Gap of a frustration-free condensate with 3 modes

N bosons with annihilators a, b, c have the Hamiltonian H/N, where H = 2B₁†B₁ + 2B₂†B₂ + B₃†B₃ + B₄†B₄ and
B₁ = ab − ac
B₂ = ac − b²
B₃ = ac − c²
B₄ = b² − c²
Bound the least nonzero level Δ as N → ∞.

All bounds are rounded outwards (lower ones down, upper ones up). The percentage width comes from the printed bounds.

H is a sum of positive terms hᵢⱼ, one for each pair of particles. On monomials in the creation operators it acts by differentiation, and is an integer matrix. Two particles: H = [[2,−2,0,0], [−2,5,−4,−2], [0,−2,6,−2], [0,−1,−2,4]] on ab,ac,b²,c²; and H = 0 on any other pair. So a pair term has norm at most 8.702.

Upper bounds. A condensate φ on which every B vanishes has zero energy. Move one boson to an eigenvector of the weighted sum of ∇B∇Bᵀ/|φ|². That state is an eigenstate of H/N up to an error of order 1/√N, so each nonzero eigenvalue x is at least Δ. For example, by amplitudes a:b:c,
1:0:0 has [[0,0,0], [0,2,−2], [0,−2,5]], x(x − 1)(x − 6) = 0, so Δ ≤ 1.
1:1:1 has [[3,−4,1], [−4,14,−10], [1,−10,9]]/3, x(3x² − 26x + 26) = 0, so Δ ≤ (13 − √91)/3 ≤ 1.154.

Lower bounds. H² sums products of pair terms that coincide (≥ 0), share one particle (T) or are disjoint (R ≥ 0). If T + tR ≥ κH for n particles and some fixed t, averaging over the n-subsets of N particles gives T + tR(n − 3)/(N − 3) ≥ κH(N − 2)/(n − 2). For large N the left side is at most H², so Δ ≥ κ/(n − 2). For n = 3, κ is the least generalized eigenvalue away from the zero mode. On the class of connected states on which H acts:
a²b,a²c,ab²,abc,ac²,b³,b²c,bc²,c³: H = [[4,−4,0,0,0,0,0,0,0], [−4,10,−4,0,−2,0,0,0,0], [0,−4,10,−2,−2,0,0,0,0], [0,0,−4,7,−4,−12,0,−2,0], [0,−2,−2,−2,14,0,−4,0,−6], [0,0,0,−2,0,18,0,−2,0], [0,0,0,0,−4,0,6,0,−6], [0,0,0,−1,0,−6,0,4,0], [0,0,0,0,−2,0,−2,0,12]], T = [[16,−28,8,0,4,0,0,0,0], [−28,58,−36,12,−30,0,8,0,12], [8,−36,64,−16,−16,0,8,0,12], [0,24,−32,44,−48,−168,8,12,12], [4,−30,−16,−24,140,24,−28,4,−102], [0,0,0,−28,8,216,0,−24,0], [0,8,8,4,−28,0,16,0,−36], [0,0,0,6,4,−72,0,8,0], [0,4,4,2,−34,0,−12,0,102]], 8κ⁸ − 312κ⁷ + 4514κ⁶ − 28463κ⁵ + 57751κ⁴ + 119274κ³ − 414384κ² − 227680κ + 339200 = 0, κ = −1.769
That proves nothing.

Lower bounds on Δ as n grows. Knabe's version uses only the n-particle gap ε and the pair term's norm, and the other columns are κ/(n − 2):
n | largest matrix | gap ε of H ≥ | Knabe (ε − 8.702)/(n − 2) | t = 0 | t = 1 | t = 100 | seconds
3 | 9 | 1.839 | none | fails (≈ −1.8) | fails (≈ −1.8) | fails (≈ −1.8) | 0.01
4 | 14 | 2.467 | none | fails (≈ −0.87) | fails (≈ −0.39) | 0.349 | 0.02
5 | 20 | 3.003 | none | fails (≈ −0.40) | fails (≈ −0.055) | 0.749 | 0.02
7 | 35 | 4.318 | none | fails (≈ −0.13) | 0.237 | 0.932 | 0.02
10 | 65 | 6.928 | none | 0.0183 | 0.477 | 0.9906 | 0.04
15 | 135 | 12.26 | 0.273 | 0.116 | 0.713 | 0.9963 | 0.09
25 | 350 | 22.51 | 0.600 | 0.185 | 0.851 | 0.9980 | 0.7

So 0.9980 ≤ Δ ≤ 1, a width of 0.20% of the upper bound. A worst state (uncertified) at n = 25, t = 100 has mean composition 96:3:1%, against 100:0:0% for the best condensate above.